A sum of squares for free fermions on a graph of six sites and eight bonds

The c are fermion operators, and n = c†c. There are N particles. Enclose the lowest eigenvalue E₀ of
  (a) H = 2n₅ + 2n₆ − (c†₁c₂ + c†₂c₃ + c†₂c₄ + c†₃c₄ + c†₃c₅ + c†₃c₆ + c†₄c₅ + c†₄c₆ + h.c.); N = 4
  (b) H = −(c†₁c₂ + c†₂c₃ + c†₂c₄ + c†₃c₄ + c†₃c₅ + c†₃c₆ + c†₄c₅ + c†₄c₆ + h.c.); N = 2

Bounds are rounded outwards (lower ones down, upper ones up). Unless stated otherwise, percentages come from the rounded numbers as printed.

(a) The aim is to write the energy as a constant plus squares A†A, whose means cannot be negative. H is unchanged by complex conjugation and the site permutations (3 4) and (5 6). Average the ground state over the group that these generate, and write ≃ between operators that then have equal means. Then H ≃ 4n₅ − 2c†₁c₂ − 4c†₂c₃ − 2c†₃c₄ − 8c†₃c₅. Take
  A₁ = 2c₂ − 2c₃ − 3c₄ + 7c₅ + c₆
    A₁†A₁ = 4n₂ + 4n₃ + 9n₄ + 49n₅ + n₆ − (4c†₂c₃ + 6c†₂c₄ − 14c†₂c₅ − 2c†₂c₆ − 6c†₃c₄ + 14c†₃c₅ + 2c†₃c₆ + 21c†₄c₅ + 3c†₄c₆ − 7c†₅c₆ + h.c.) ≃ 4n₂ + 13n₃ + 50n₅ − 20c†₂c₃ + 32c†₂c₅ + 12c†₃c₄ − 80c†₃c₅ + 14c†₅c₆
  A₂ = 4c†₂ + 9c†₃ + 5c†₄ + 3c†₅ + 3c†₆
    A₂†A₂ = 140 − 16n₂ − 81n₃ − 25n₄ − 9n₅ − 9n₆ − (36c†₂c₃ + 20c†₂c₄ + 12c†₂c₅ + 12c†₂c₆ + 45c†₃c₄ + 27c†₃c₅ + 27c†₃c₆ + 15c†₄c₅ + 15c†₄c₆ + 9c†₅c₆ + h.c.) ≃ 140 − 16n₂ − 106n₃ − 18n₅ − 112c†₂c₃ − 48c†₂c₅ − 90c†₃c₄ − 168c†₃c₅ − 18c†₅c₆
  A₃ = 9c†₁ + 8c†₂
    A₃†A₃ = 145 − 81n₁ − 64n₂ − (72c†₁c₂ + h.c.) ≃ 145 − 81n₁ − 64n₂ − 144c†₁c₂
  (Σn − 4) ≃ −4 + n₁ + n₂ + 2n₃ + 2n₅, whose mean is 0
Let W = 3A₁†A₁ + 2A₂†A₂ + A₃†A₃ + 87(Σn − 4), and compare it with the energy term by term:
operator | coefficient in W | in 72H
c†₁c₂ | −144 | −144
c†₂c₃ | 3·(−20) + 2·(−112) = −284 | −288
c†₃c₄ | 3·12 + 2·(−90) = −144 | −144
c†₃c₅ | 3·(−80) + 2·(−168) = −576 | −576
n₅ | 3·50 + 2·(−18) + 87·2 = 288 | 288
n₂ | 3·4 + 2·(−16) − 64 + 87 = 3 | 0
c†₂c₅ | 3·32 + 2·(−48) = 0 | 0
n₃ | 3·13 + 2·(−106) + 87·2 = 1 | 0
c†₅c₆ | 3·14 + 2·(−18) = 6 | 0
n₁ | −81 + 87 = 6 | 0
1 | 2·140 + 145 + 87·(−4) = 77 | 0
So 72H ≃ W − 77 − 6n₁ − 3n₂ − n₃ − 4c†₂c₃ − 6c†₅c₆. As ⟨W⟩ ≥ 0 and products of n's have means in [0, 1] and the other terms in [−½, ½], E₀ ≥ (−77 − 6 − 3 − 1 − 2 − 3)/72 = −23/18 ≥ −1.2778.

For an upper bound, take the state (unnormalized; a ket lists its sites' occupations, and its own creation operators stand in the order of those sites):
  7|111100⟩ + 2|111010⟩ + 2|111001⟩ − 2|110110⟩ − 2|110101⟩ − |101110⟩ − |101101⟩ on sites 1, 2, 3, 4, 5 and 6, with ⟨c†₁c₂⟩ = 0, ⟨c†₂c₃⟩ = ⟨c†₂c₄⟩ = 4/67, ⟨c†₃c₄⟩ = −8/67, ⟨c†₃c₅⟩ = ⟨c†₃c₆⟩ = ⟨c†₄c₅⟩ = ⟨c†₄c₆⟩ = 14/67, ⟨n₅⟩ = ⟨n₆⟩ = 9/67
This gives −4·(4/67) − 2·(−8/67) − 8·(14/67) = −112/67 from the hopping and 4·(9/67) = 36/67 from the site terms. So ⟨H⟩ = −76/67 ≤ −1.1343.

Hence −1.2778 ≤ E₀ ≤ −1.1343, a gap of 8.6% of the energy that the trial state gains by hopping (1.672). Numerically (uncertified) E₀ ≈ −1.1580, so the lower bound has 83% of the slack. Of the unrounded lower bound's slack in the ground state, in shares rounded to add up, the squares in turn hold 33%, 2%, 18%, and the leftover terms 47%.

(b) Average as before. Then H ≃ −2c†₁c₂ − 4c†₂c₃ − 2c†₃c₄ − 8c†₃c₅. Take
  A₁ = 8c₁ − 9c₂ + 6c₄
    A₁†A₁ = 64n₁ + 81n₂ + 36n₄ − (72c†₁c₂ − 48c†₁c₄ + 54c†₂c₄ + h.c.) ≃ 64n₁ + 81n₂ + 36n₃ − 144c†₁c₂ + 96c†₁c₃ − 108c†₂c₃
  A₂ = c₁ + 2c₂ + c₃ − 10c₄ + 9c₅ + c₆
    A₂†A₂ = n₁ + 4n₂ + n₃ + 100n₄ + 81n₅ + n₆ + (2c†₁c₂ + c†₁c₃ − 10c†₁c₄ + 9c†₁c₅ + c†₁c₆ + 2c†₂c₃ − 20c†₂c₄ + 18c†₂c₅ + 2c†₂c₆ − 10c†₃c₄ + 9c†₃c₅ + c†₃c₆ − 90c†₄c₅ − 10c†₄c₆ + 9c†₅c₆ + h.c.) ≃ n₁ + 4n₂ + 101n₃ + 82n₅ + 4c†₁c₂ − 18c†₁c₃ + 20c†₁c₅ − 36c†₂c₃ + 40c†₂c₅ − 20c†₃c₄ − 180c†₃c₅ + 18c†₅c₆
  A₃ = c†₁ + 2c†₂ + 4c†₃ + 3c†₄ + 2c†₅ + 2c†₆
    A₃†A₃ = 38 − n₁ − 4n₂ − 16n₃ − 9n₄ − 4n₅ − 4n₆ − (2c†₁c₂ + 4c†₁c₃ + 3c†₁c₄ + 2c†₁c₅ + 2c†₁c₆ + 8c†₂c₃ + 6c†₂c₄ + 4c†₂c₅ + 4c†₂c₆ + 12c†₃c₄ + 8c†₃c₅ + 8c†₃c₆ + 6c†₄c₅ + 6c†₄c₆ + 4c†₅c₆ + h.c.) ≃ 38 − n₁ − 4n₂ − 25n₃ − 8n₅ − 4c†₁c₂ − 14c†₁c₃ − 8c†₁c₅ − 28c†₂c₃ − 16c†₂c₅ − 24c†₃c₄ − 56c†₃c₅ − 8c†₅c₆
  (Σn − 2) ≃ −2 + n₁ + n₂ + 2n₃ + 2n₅, whose mean is 0
Let W = A₁†A₁ + 2A₂†A₂ + 5A₃†A₃ − 62(Σn − 2):
operator | in W | in 80H
c†₁c₂ | −144 + 2·4 + 5·(−4) = −156 | −160
c†₂c₃ | −108 + 2·(−36) + 5·(−28) = −320 | −320
c†₃c₄ | 2·(−20) + 5·(−24) = −160 | −160
c†₃c₅ | 2·(−180) + 5·(−56) = −640 | −640
n₁ | 64 + 2 + 5·(−1) − 62 = −1 | 0
c†₁c₃ | 96 + 2·(−18) + 5·(−14) = −10 | 0
n₂ | 81 + 2·4 + 5·(−4) − 62 = 7 | 0
n₃ | 36 + 2·101 + 5·(−25) − 62·2 = −11 | 0
c†₁c₅ | 2·20 + 5·(−8) = 0 | 0
c†₂c₅ | 2·40 + 5·(−16) = 0 | 0
n₅ | 2·82 + 5·(−8) − 62·2 = 0 | 0
c†₅c₆ | 2·18 + 5·(−8) = −4 | 0
1 | 5·38 − 62·(−2) = 314 | 0
So 80H ≃ W − 314 + n₁ − 7n₂ + 11n₃ − 4c†₁c₂ + 10c†₁c₃ + 4c†₅c₆. Thus E₀ ≥ (−314 − 7 − 2 − 5 − 2)/80 = −33/8 = −4.125.

For an upper bound, fill the orthogonal orbitals (3, 3, 1, 1, 0, 0) and (−2, 0, 3, 3, 3, 3). Then γᵢⱼ = ⟨c†ᵢcⱼ⟩ is the sum of vᵢvⱼ/|v|² over the orbitals v, so γ₁₁ = 11/20, γ₂₂ = γ₁₂ = 9/20, γ₃₃ = γ₄₄ = γ₃₄ = 11/40, γ₅₅ = γ₆₆ = γ₃₅ = γ₃₆ = γ₄₅ = γ₄₆ = 9/40, γ₂₃ = γ₂₄ = 3/20. This gives −2·(9/20) − 4·(3/20) − 2·(11/40) − 8·(9/40) = −77/20 from the hopping. So ⟨H⟩ = −3.85.

Hence −4.125 ≤ E₀ ≤ −3.85, a gap of 7.1% of the energy that the trial state gains by hopping (3.85). Numerically E₀ ≈ −3.8692, so the lower bound has 93% of the slack. The squares hold 3%, 1%, 21%, and the leftover terms 75%.